A colour centre with 20 nuclei, in a field

An electron spin 1/2 has H = 100 Sᶻ + Σ A S·I (model values, MHz) with 1 × ¹⁴N (I = 1, A = 40), 3 × ¹³C (I = 1/2, A = 30), 6 × ¹³C (I = 1/2, A = 3), 2 × ¹³C (I = 1/2, A = 2), 6 × ¹³C (I = 1/2, A = 1) and 2 × ¹³C (I = 1/2, A = −6). Bound the lowest energy E at M = Sᶻ + Σ Iᶻ = −8, 0 and 5.

Bounds are rounded outwards (lower ones down, upper ones up), and the pieces' minima and the coefficients in Hψ/ψ are rounded down. Gains and percentages come from the printed bounds.

A star of bonds has no sign problem, so by Perron–Frobenius each group's total spin K is maximal in the lowest state, K = (1, 3/2, 3, 1, 3, 1). Give each a piece A S·K + βSᶻ − μm, with m = Sᶻ + Kᶻ. These sum to H − μM if Σβ = 100 + 5μ, and then E ≥ μM + the sum of their minima. Their lower Breit–Rabi levels are −A/4 − μm − ½√(A²(K+½)² + 2Aβm + β²), or AK/2 ± β/2 − μm in the stretched states m = ±(K+½). With μ = 0, β = (55, 39, 2, 3, 1, 0) gives E ≥ −56.971 − 50.689 − 6.756 − 2.950 − 2.387 − 3.000 = −122.753 at every M.

Barta's bound is E ≥ min Hψ/ψ for any ψ > 0, with the off-diagonal elements made negative. View a group as 2K qubits with n up, and take ψ = Π zⁿ. To the diagonal energy, flip-flops add −Σ|A|z(2K − n)/2 with the electron up, and −Σ|A|n/(2z) with it down.

M = −8. The basis state Sᶻ = −1/2, Kᶻ = (1, −1/2, −3, −1, −3, −1) gives E ≤ −(100 + 40×1 − 30×1/2 − 3×3 − 2×1 − 1×3 + 6×1)/2 = −58.5. With μ = −10 the minima are:
  A = 40, β = 34.2, at m = 1/2: −10 + 5 − ½√(60² + 1368 + 34.2²) ≥ −44.172
  A = 30, β = 44.4, at m = 0: −7.5 − ½√(60² + 44.4²) ≥ −44.821
  A = 3, β = 0.6, at m = −7/2 (stretched): 4.5 − 0.3 − 35 ≥ −30.800
  A = 2, β = −7.8, at m = −1/2: −0.5 − 5 − ½√(3² + 15.6 + 7.8²) ≥ −10.122
  A = 1, β = −6.8, at m = −7/2 (stretched): 1.5 + 3.4 − 35 ≥ −30.100
  A = −6, β = −14.6, at m = −3/2 (stretched): −3 + 7.3 − 15 ≥ −10.700
So E ≥ −44.172 − 44.821 − 30.800 − 10.122 − 30.100 − 10.700 + 80 = −90.715. With z = (1.5, 0.87, 0.049, 0.032, 0.016, 1), Hψ/ψ is at least:
  electron up, Σn = 2: −102.203 + 50n₁ + 28.05n₂ + 1.573n₃ + 1.032n₄ + 0.508n₅, least at (0, 0, 0, 0, 0, 2): −102.203
  electron down, Σn = 3: −3.5 − 33.334n₁ − 32.242n₂ − 32.113n₃ − 32.25n₄ − 31.75n₅, least at (2, 0, 0, 1, 0, 0): −102.418
So E ≥ −102.418 by Barta. Diagonalizing 74 states certifies [−78.2446, −78.2445], with ⟨Kᶻ⟩ ≈ (0.35, −0.05, −2.99, −1.00, −3.00, −0.99).

M = 0. The basis state Sᶻ = −1/2, Kᶻ = (1, 3/2, 3, −1, −3, −1) gives E ≤ −(100 + 40×1 + 30×3/2 + 3×3 − 2×1 − 1×3 + 6×1)/2 = −97.5. With μ = −1 the minima are:
  A = 40, β = 46.5, at m = 1/2: −10 + 0.5 − ½√(60² + 1860 + 46.5²) ≥ −53.153
  A = 30, β = 31.1, at m = 1: −7.5 + 1 − ½√(60² + 1866 + 31.1²) ≥ −46.604
  A = 3, β = 10.6, at m = 1/2: −0.75 + 0.5 − ½√(10.5² + 31.8 + 10.6²) ≥ −8.226
  A = 2, β = 4.3, at m = −1/2: −0.5 − 0.5 − ½√(3² − 8.6 + 4.3²) ≥ −3.174
  A = 1, β = 5, at m = −7/2 (stretched): 1.5 − 2.5 − 3.5 ≥ −4.500
  A = −6, β = −2.5, at m = −3/2 (stretched): −3 + 1.25 − 1.5 ≥ −3.250
So E ≥ −53.153 − 46.604 − 8.226 − 3.174 − 4.500 − 3.250 = −118.907. With z = (1.66, 1.66, 1.66, 1, 1, 1), Hψ/ψ is at least:
  electron up, Σn = 10: −163.54 + 53.2n₁ + 39.9n₂ + 3.99n₃ + 2n₄ + n₅, least at (0, 0, 0, 2, 6, 2): −153.54
  electron down, Σn = 11: −3.5 − 32.049n₁ − 24.037n₂ − 2.404n₃ − 2n₄ − n₅, least at (2, 3, 6, 0, 0, 0): −154.133
So E ≥ −154.133 by Barta. Diagonalizing 1192 states certifies [−105.6065, −105.6064], with ⟨Kᶻ⟩ ≈ (0.97, 1.48, 2.98, −0.98, −3.00, −0.99).

M = 5. The basis state Sᶻ = −1/2, Kᶻ = (1, 3/2, 3, 1, 0, −1) gives E ≤ −(100 + 40×1 + 30×3/2 + 3×3 + 2×1 + 6×1)/2 = −101. With μ = −0.4 the minima are:
  A = 40, β = 52.2, at m = 1/2: −10 + 0.2 − ½√(60² + 2088 + 52.2²) ≥ −55.661
  A = 30, β = 36.3, at m = 1: −7.5 + 0.4 − ½√(60² + 2178 + 36.3²) ≥ −49.218
  A = 3, β = 3.4, at m = 5/2: −0.75 + 1 − ½√(10.5² + 51 + 3.4²) ≥ −6.323
  A = 2, β = 2.6, at m = 1/2: −0.5 + 0.2 − ½√(3² + 5.2 + 2.6²) ≥ −2.590
  A = 1, β = 4.6, at m = −1/2: −0.25 − 0.2 − ½√(3.5² − 4.6 + 4.6²) ≥ −3.134
  A = −6, β = −1.1, at m = −3/2 (stretched): −3 + 0.55 − 0.6 ≥ −3.050
So E ≥ −55.661 − 49.218 − 6.323 − 2.590 − 3.134 − 3.050 − 2 = −121.976. With z = (1.8, 1.8, 4.8, 7.7, 16, 1), Hψ/ψ is at least:
  electron up, Σn = 15: −262.1 + 56n₁ + 42n₂ + 8.7n₃ + 8.7n₄ + 8.5n₅, least at (0, 0, 6, 1, 6, 2): −150.2
  electron down, Σn = 16: −3.5 − 31.112n₁ − 23.334n₂ − 1.813n₃ − 1.13n₄ − 0.532n₅, least at (2, 3, 6, 2, 3, 0): −150.46
So E ≥ −150.46 by Barta. Diagonalizing 459 states certifies [−108.8381, −108.8380], with ⟨Kᶻ⟩ ≈ (0.98, 1.48, 2.99, 1.00, 0.01, −0.99).

Each bound's distance from the upper end of E's enclosure, relative to that end's gain below the basis state. The last two bounds optimize a log ψ that is quadratic in the n's:
M | gain | pieces | Barta | quadratic, lower | quadratic, upper
−8 | 19.7445 | 63% | 122% | −78.55 (1.5%) | −78.2411 (0.017%)
0 | 8.1064 | 164% | 599% | −106.46 (11%) | −105.6054 (0.012%)
5 | 7.838 | 168% | 531% | −109.53 (8.8%) | −108.8374 (<0.01%)